Onsager's bound for 18 line charges in a round harmonic trap

18 classical line charges (or point vortices) move in a plane: 10 of kind A (charge q = 1, stiffness s = 1), 2 of kind B (charge q = 2, stiffness s = 6) and 6 of kind C (charge q = 1, stiffness s = 8). A pair at distance r has the energy −qq′ ln r, and the trap gives each particle qsρ²/2, where ρ is its distance from the centre. A charge 4 of the same sign is fixed at the centre. Enclose the lowest energy E₀.

Bounds are rounded outwards (lower ones down, upper ones up). Percentage gaps come from the printed bounds.

Onsager's idea is to smear each charge over a disc of radius a. By Newton's theorem that can only lower the repulsions, and it adds the self-energy q²(1/8 − ½ ln a). The result is a charged fluid, whose energy is convex in its density, so it can't lie below the fluid's equilibrium.

The fluid. A layer that encloses the charge y balances at ρ² = y/s, and adds (y/2)(1 − ln(y/s)) per unit charge, whose integral is y²(3/8 − ¼ ln(y/s)). Stiffer kinds lie inside, with empty gaps between them.
kind | y | ρ | energy
C | 4 to 10 | 0.707 to 1.118 | 23.15
B | 10 to 14 | 1.291 to 1.528 | 7.25
A | 14 to 24 | 3.742 to 4.899 | −185.83
The total is −155.43.

Smearing also raises a particle's trap energy by (1/4)qsa². The two costs are least at a² = q/s, when the disc has the fluid's density, and then total q²(3/8 − ½ ln a). The table uses the unrounded a.
kind | a | cost each | cost in all
A | 1 | 0.375 | 3.75
B | 0.5774 | 2.59861 | 5.20
C | 0.3536 | 0.89486 | 5.37
Subtracting 14.32 gives E₀ ≥ −169.75.

The best of 300 numerical descents gives −169.75 ≤ E₀ ≤ −167.17. Its particles lie at these ρ:
kind | fluid | crystal | 2a | median distance to the nearest particle of any kind
A | 3.74–4.90 | 10 at 4.28–4.32 | 2.00 | 2.58
B | 1.29–1.53 | 2 at 1.22 | 1.15 | 0.98
C | 0.71–1.12 | 6 at 0.98–1.02 | 0.71 | 0.66

Overlapping discs account for under 0.1% of the gap (uncertified, from unrounded values): 4 CC pairs within 0.71, the closest at 0.66. The rest is the smeared crystal's energy above the fluid's. Relative to Σq² = 24, the gap is 11%. Other shapes, each at its best size, do no better:
smearing | lower bound | gap
hollow rings | −170.90 | 16%
Gaussian clouds | −170.21 | 13%
discs of one radius, 0.541 | −171.80 | 19%